Spin-3/2 Ising model on the stuffed honeycomb lattice, with J₁, J₁′, h and D

The infinite stuffed honeycomb lattice consists of the integer points (x, y), of type A where x − y is divisible by 3 and B elsewhere, with metric R² = x² + xy + y². Each site has a doubled spin S = ±1 or ±3, and H = Σ J SᵢSⱼ + Σ D Sᵢ² − Σ h Sᵢ, counting each pair once, with couplings labelled by symmetry class.

class | R² | example | pairs per site
1 | 1 | (0,0) to (1,0), A–B | 2
1′ | 1 | (1,0) to (0,1), B–B | 1

Bound the ground-state energy per site, E₀, for (J₁, J₁′, h, D) = (−4, 2, 1, 1), (5, 5, 89, 1), (10, 9, 3, 13) and (−3, 3, 1, 3).

With spatial averages M = ⟨S⟩, Q = ⟨S²⟩ and C = ⟨SᵢSⱼ⟩, the energy per site is E = 2J₁C₁ + J₁′C₁′ − (1/3)hM_A − (2/3)hM_B + (1/3)DQ_A + (2/3)DQ_B. An inequality that holds in every state of a small cluster can be averaged over all the cluster's symmetry images. That makes it a linear constraint on these moments in any configuration, periodic or not. Below, a, b, c, … are the values on a cluster's sites, in order, and brackets give the classes of their pairs. Each step adds a constraint that the last optimum violates, and minimizes E again. The steps were picked from a wider search, with the final certificate known.

For (−4, 2, 1, 1), E = −(1/3)M_A − (2/3)M_B + (1/3)Q_A + (2/3)Q_B − 8C₁ + 2C₁′. Term by term, E ≥ −92 at the moments (M_A, M_B, Q_A, Q_B, C₁, C₁′) = (3, 3, 1, 1, 9, −9).
On the site a (1,0) [type B], ⟨(a−2)²⟩ = 4 − 4M_B + Q_B ≥ 1, as the sum is odd, so L₁ = 3 − 4M_B + Q_B ≥ 0. It was −8 at the last optimum; now linear programming gives E ≥ −272/3 at (3, 1, 1, 1, 9, −9).
On (0,0) [type A], (a−2)² ≥ 1 gives L₂ = 3 − 4M_A + Q_A ≥ 0. It was −8; now E ≥ −90 at (1, 1, 1, 1, 9, −9).
On (0,0), (1,0) [types AB; in class 1], (a−b−1)² ≥ 1 gives L₃ = −2M_A + 2M_B + Q_A + Q_B − 2C₁ ≥ 0. It was −16; now E ≥ −86 at (−3, 7/3, 1, 19/3, 9, −9).
On (1,0), (0,1) [types BB; in class 1′], (a+b−1)² ≥ 1 gives L₄ = −2M_B + Q_B + C₁′ ≥ 0. It was −22/3; now E ≥ −82 at (−3, 0, 3, 9, 9, −9).
On the sites of L₃, (a−b+1)² ≥ 1 gives L₅ = 2M_A − 2M_B + Q_A + Q_B − 2C₁ ≥ 0. It was −12; now E ≥ −81 at (0, 0, 9, 9, 9, −9).
On the equilateral triangle a (0,0), b (1,0), c (0,1) [types ABB; ab, ac in class 1; bc in 1′], (2b+2c−3a−2)² ≥ 1 gives L₆ = 3 + 12M_A − 16M_B + 9Q_A + 8Q_B − 24C₁ + 8C₁′ ≥ 0. It was −132; now E ≥ −264/5 at (3, −3/5, 9, 9, 27/5, −9).
On the sites of L₃, −3a + 3b − ab ≥ −9 in all 4² states, so L₇ = 9 − 3M_A + 3M_B − C₁ ≥ 0. It was −36/5; now E ≥ −48 at (3, 3, 9, 9, 9, 9).
The certificate is E + 48 = (1/4)L₆ + (10/9)L₇ + (23/12)(9 − Q_A) + (4/3)(9 − Q_B) + (8/9)(9 − C₁), in which no term is negative. From above, a search of periodic cells suggests S = +3 everywhere. Per cell SᵢSⱼ sums to 54 over 6 and 27 over 3 pairs, which matches the optimum, so E₀ = −48.
Relative to the ordering energy (a uniformly random configuration’s energy minus this one’s), 5 + 48 = 53, the gap went 83%, 81%, 79%, 72%, 64%, 62%, 9.1%, 0, and dropping one constraint reopens it to 62% (L₆) or 9.1% (L₇). For general couplings the multipliers are J₁′/8 on L₆, (6J₁′ − 2h)/9 on L₇, (2h − J₁′)/2 on (3 − M_A), (27J₁′ − 8D)/24 on (9 − Q_A), (3J₁′ − 2D)/3 on (9 − Q_B) and (2h − 18J₁ − 33J₁′)/9 on (9 − C₁). Varying h alone, the proof holds for 1 ≤ h ≤ 6.

For (5, 5, 89, 1), E = −(89/3)M_A − (178/3)M_B + (1/3)Q_A + (2/3)Q_B + 10C₁ + 5C₁′. With L₁ to L₇, E ≥ −363 at (3, 3, 9, 9, −9, −3).
On the sites of L₃, −3a − 3b + ab ≥ −9 in all 4² states, so L₈ = 9 − 3M_A − 3M_B + C₁ ≥ 0. It was −18; now E ≥ −563/3 at (−3, 3, 1, 9, −9, −3).
On the sites of L₄, −3a − 3b + ab ≥ −9 in all 4² states, so L₉ = 9 − 6M_B + C₁′ ≥ 0. It was −12; now E ≥ −793/6 at (−3/2, 3/2, 1, 3, −9, 0).
On the sites of L₆, (a+b+c−4)² ≥ 1 gives L₁₀ = 15 − 8M_A − 16M_B + Q_A + 2Q_B + 4C₁ + 2C₁′ ≥ 0. It was −26; now E ≥ −128 at (3, 3/2, 9, 3, 9/2, 0).
On the sites of L₆, (a+b+c−6)² ≥ 1 gives L₁₁ = 35 − 12M_A − 24M_B + Q_A + 2Q_B + 4C₁ + 2C₁′ ≥ 0. It was −4; now E ≥ −127 at (3, 1, 9, 5, 3, −3).
The certificate is E + 127 = (26/3)L₈ + (13/3)L₉ + (1/12)L₁₀ + (1/4)L₁₁. Take S = −1 on type A and S = +3 on type B. Per cell SᵢSⱼ sums to −18 over 6 and 27 over 3 pairs, and the moments are (−1, 3, 1, 9, −3, 9), so E₀ = −127.
Relative to the ordering energy, 5 + 127 = 132, the gap went 179%, 46%, 3.9%, 0.76%, 0, and dropping one constraint reopens it to 13% (L₈), 13% (L₉), 1.3% (L₁₀) or 0.76% (L₁₁).

For (10, 9, 3, 13), E = −M_A − 2M_B + (13/3)Q_A + (26/3)Q_B + 20C₁ + 9C₁′. With L₁ to L₁₁, E ≥ −677/3 at (1, −3, 1, 3, −9, −9).
On the sites of L₃, (a+b+1)² ≥ 1 gives L₁₂ = 2M_A + 2M_B + Q_A + Q_B + 2C₁ ≥ 0. It was −18; now E ≥ −739/5 at (3, −12/5, 9, 21/5, −36/5, −9).
On the sites of L₃, (a+b−1)² ≥ 1 gives L₁₃ = −2M_A − 2M_B + Q_A + Q_B + 2C₁ ≥ 0. It was −12/5; now E ≥ −285/2 at (3/2, −3/2, 9, 9, −9, −9).
On the sites of L₆, (a+b+c)² ≥ 1 gives L₁₄ = −1 + Q_A + 2Q_B + 4C₁ + 2C₁′ ≥ 0. It was −28; now E ≥ −20 at (−2, 2, 9, 9, −9, 5).
On the sites of L₆, (3a+2b+2c)² ≥ 1 gives L₁₅ = −1 + 9Q_A + 8Q_B + 24C₁ + 8C₁′ ≥ 0. It was −24; now E ≥ −14 at (0, 1, 9, 9, −6, −1).
On the sites of L₆, (a+b+c−2)² ≥ 1 gives L₁₆ = 3 − 4M_A − 8M_B + Q_A + 2Q_B + 4C₁ + 2C₁′ ≥ 0. It was −4; now E ≥ −13 at (1, 0, 9, 9, −6, −1).
On the sites of L₆, ab + ac + bc ≥ −9 in all 4³ states, so L₁₇ = 9 + 2C₁ + C₁′ ≥ 0. It was −4; now E ≥ −35/3 at (1, 0, 9, 5, −6, 3).
The certificate is E + 35/3 = (37/12)L₁₄ + (1/4)L₁₅ + (1/4)L₁₆ + (1/3)L₁₇ + (5/4)(9 − Q_A). Take S = −3 where x − y ≡ 0 mod 3; S = +3 for 1; otherwise S = +1 (3-site cell). Per cell SᵢSⱼ sums to −36 over 6 and 9 over 3 pairs, and the moments are (−3, 2, 9, 5, −6, 3), so E₀ = −35/3.
Relative to the ordering energy, 65 + 35/3 = 230/3, the gap went 279%, 178%, 171%, 11%, 3.0%, 1.7%, 0, and dropping one constraint reopens it to 30% (L₁₄), 2.6% (L₁₅), 1.3% (L₁₆) or 1.7% (L₁₇).

For (−3, 3, 1, 3), E = −(1/3)M_A − (2/3)M_B + Q_A + 2Q_B − 6C₁ + 3C₁′. With L₁ to L₁₇, E ≥ −83/3 at (−1, −3, 9, 3, 3, −9).
On the sites of L₆, (b+c−a)² ≥ 1 gives L₁₈ = −1 + Q_A + 2Q_B − 4C₁ + 2C₁′ ≥ 0. It was −16; now E ≥ −623/45 at (7/3, 8/5, 9, 9, 34/5, 3/5).
On the sites of L₆, −ab − ac + bc ≥ −9 in all 4³ states, so L₁₉ = 9 − 2C₁ + C₁′ ≥ 0. It was −4; now E ≥ −31/3 at (3, 2, 9, 5, 6, 3).
The certificate is E + 31/3 = (1/6)L₁ + (1/12)L₂ + (11/12)L₁₈ + (7/6)L₁₉. Take S = +1 where x − y ≡ 1 mod 3; otherwise S = +3 (3-site cell). Per cell SᵢSⱼ sums to 36 over 6 and 9 over 3 pairs, which matches the optimum, so E₀ = −31/3.
Relative to the ordering energy, 15 + 31/3 = 76/3, the gap went 68%, 14%, 0, and dropping one constraint reopens it to 30% (L₁₈) or 14% (L₁₉). Dropping just L₁ or L₂ costs nothing. For general couplings the multipliers are (h − 3J₁ − 3J₁′)/6 on L₁, (6J₁ + 6J₁′ + h)/12 on L₂, −J₁ − J₁′ on L₃, (9J₁ + 9J₁′ − h + 4D)/12 on L₁₈, (h − 9J₁ − 3J₁′ − 4D)/6 on L₁₉ and (J₁ + J₁′)/4 on (9 − Q_A). Varying h alone, the proof holds for 0 ≤ h ≤ 12. Above 12 the structure is beaten by S = +3 everywhere, with moments (3, 3, 9, 9, 9, 9).

The searches whose results were kept took 0.4 s.